Gap of a valence-bond solid of spins 2 and 3

An infinite chain repeats the sites A, B, C, of spins 2, 2, 3. H = Σhᵢ has 3P(4) on AB, P(3) + P(4) + P(5) on BC and 2P(3) + 2P(4) + 2P(5) on CA, where P(J) projects two neighbours on total spin J. Bound the bulk gap Δ.

All bounds are rounded outwards (lower ones down, upper ones up). The percentage width comes from the printed bounds, as does the percentage after “at least”, which is rounded down.

The ground state Ω has n = 1, 3, 3 spin-½ singlets on AB, BC, CA, which caps J at 3, 2, 2, and is unique by the AKLT argument. With x = Sᵢ·Sᵢ₊₁:
AB: J = 0, 1, 2, 3, 4 has x = −6, −5, −3, 0, 4, so h = (x + 6)(x + 5)(x + 3)x/840
BC: J = 1, 2, 3, 4, 5 has x = −8, −6, −3, 1, 6, so h = (x + 8)(x + 6)(3x² − 26x + 63)/2520
CA: J = 1, 2, 3, 4, 5 has x = −8, −6, −3, 1, 6, so h = (x + 8)(x + 6)(3x² − 26x + 63)/1260

Upper bounds. The single mode ΣuᵢSᵢᶻΩ is orthogonal to Ω. Sᵢᶻ raises a bond's total spin J by at most 1, so the bond costs K|uᵢ − uᵢ₊₁|², with K the product of the top J's probability, the mean squared matrix element and the first penalty. Correlations are ⟨SᵢᶻSⱼᶻ⟩ = (Sᵢ+1)(Sⱼ+1)/3 times −n/(n+2) for each bond between.
bond | J: probability | squared element | K | −n/(n+2)
AB | 0: 1/10, 1: 27/100, 2: 7/20, 3: 7/25 | 3 → 4: 3/7 | 9/25 | −1/3
BC | 1: 3/5, 2: 2/5 | 2 → 3: 6/5 | 12/25 | −3/5
CA | 1: 3/5, 2: 2/5 | 2 → 3: 6/5 | 24/25 | −3/5
For uᵢ = (−1)ⁱ a cell has energy 36/5 and squared norm 334/11, so Δ ≤ 198/835. Multiplying uᵢ by 0, 1, 1 on A, B, C changes these to 81/25 and 171/11, so Δ ≤ 99/475. Optimizing a plane wave that alters Ω's matrix-product tensors on 1, 2, 3 sites (22, 104, 614 parameters, 2 s) gives Δ ≤ 0.208, 0.174, 0.168 at a phase per cell of π. On 2 sites, waves with Sᶻ = 0, 1, 2 give 0.174, 0.174, 0.496.

On three sites the penalized spins of the two bonds overlap by 6j symbols. The lowest sectors of h₁ + h₂ with several states in which both bonds can be penalized:
sites | total spin | bond spins | overlaps | least nonzero level
ABC | 1 | 4 × 3 | [[1/√70]] | 70E² − 280E + 207 = 0, E = 0.9788
ABC | 2 | 4 × 3,4 | [[√21/14,1/14]] | (E − 1)(98E² − 392E + 261) = 0, E = (28 − √262)/14
ABC | 3 | 4 × 3,4,5 | [[√385/35,√55/35,√5/70]] | (E − 1)²(980E² − 3920E + 1881) = 0, E = 0.5576
ABC | 4 | 4 × 3,4,5 | [[√231/21,3/7,1/√84]] | (E − 1)²(196E² − 784E + 165) = 0, E = (28 − √619)/14
BCA | 1 | 3 × 3 | [[2/5]] | 25E² − 75E + 42 = 0, E = (15 − √57)/10
BCA | 2 | 3,4 × 3,4 | [[7/10,√21/14], [√21/14,1/14]] | 1225E⁴ − 7350E³ + 14187E² − 9486E + 1440 = 0, E = 0.2118
BCA | 3 | 3,4,5 × 3,4,5 | [[19/60,√7/4,√77/42], [√7/4,41/140,√11/70], [√77/42,√11/70,1/210]] | 0.7546
BCA | 4 | 3,4,5 × 3,4,5 | [[−7/12,√231/28,√11/6], [√231/28,87/140,3√21/70], [√11/6,3√21/70,1/30]] | (E − 3)²(98E² − 294E + 195) = 0, E = (21 − √51)/14
CAB | 1 | 3 × 4 | [[1/√70]] | 35E² − 175E + 207 = 0, E = 1.921
CAB | 2 | 3,4 × 4 | [[√21/14], [1/14]] | (E − 2)(49E² − 245E + 261) = 0, E = (35 − √181)/14
CAB | 3 | 3,4,5 × 4 | [[√385/35], [√55/35], [√5/70]] | (E − 2)²(490E² − 2450E + 1881) = 0, E = 0.9472
CAB | 4 | 3,4,5 × 4 | [[√231/21], [3/7], [1/√84]] | (E − 2)²(98E² − 490E + 165) = 0, E = (35 − √895)/14
Over all sectors, listed or not, the nonzero levels are at least 0.2228 on ABC; 0.2117 on BCA; 0.3631 on CAB. As H² ≥ Σ(hᵢ + hᵢ₊₁)² − Σhᵢ², and h² is at most its largest weight times h, H² ≥ γH holds with γ, set by AB, equal to 0.3631 + 0.2228 − 3, which is not positive.

Lower bounds. Let εₘ be the least nonzero level of m consecutive terms with open ends. Terms more than 1 apart commute, so their products are ≥ 0, and ‖h‖ ≤ 3. Squaring the block and adding its translates, as Knabe did, then gives Δ ≥ (mεₘ − 3)/(m − 1), which no length below makes positive. More flexibly, a semidefinite program makes Σᵢⱼhᵢhⱼ/(m − |i − j|) − γΣhᵢ/m + Y⊗1 − 1⊗Y ≥ 0 on the block, where Y acts on the excited states of m − 1 terms, within each total spin. Over all translates Y cancels and only distant products are missing, so H² ≥ γH and Δ ≥ γ.
m | largest matrix | εₘ ≥ | its total spin and sites | unknowns in Y | γ | seconds
2 | 5 | 0.2117 | 2, BCA | 7 | fails (≈ −1.2) | 0.4
3 | 22 | 0.1806 | 2, ABCA | 126 | fails (≈ −0.040) | 0.3
4 | 97 | 0.1891 | 4, ABCAB | 2688 | 0.144 | 11
5 | 433 | 0.1934 | 2, BCABCA | – | not run | 2

What mattered at m = 4. Each version of that inequality is limited by a worst block state (uncertified), whose products at distance 0, 1, … add up to about the best γ, in units of its energy. With Y = 0 it has 7, 43, 36, 14% of its energy on successive terms, whereas Y forces equal shares, on average over where the block starts.
version | % of its energy in the leading parts of h | products by distance | γ
Y = 0 | BC(3): 39, CA(3): 31, AB(4): 21, CA(4): 5, the rest: 4 | 1.776, −2.250, 0.266, 0.002 | none
no products beyond distance 1 | BC(3): 35, CA(3): 27, AB(4): 26, CA(4): 6, the rest: 6 | 1.856, −2.144 | none
full | BC(3): 52, CA(3): 26, AB(4): 16, BC(4): 3, the rest: 3 | 1.601, −1.668, 0.203, 0.009 | 0.144

So 0.144 ≤ Δ ≤ 0.168, a width of 14% of the upper bound. The bound from the best explicit u above is too high by at least 24%.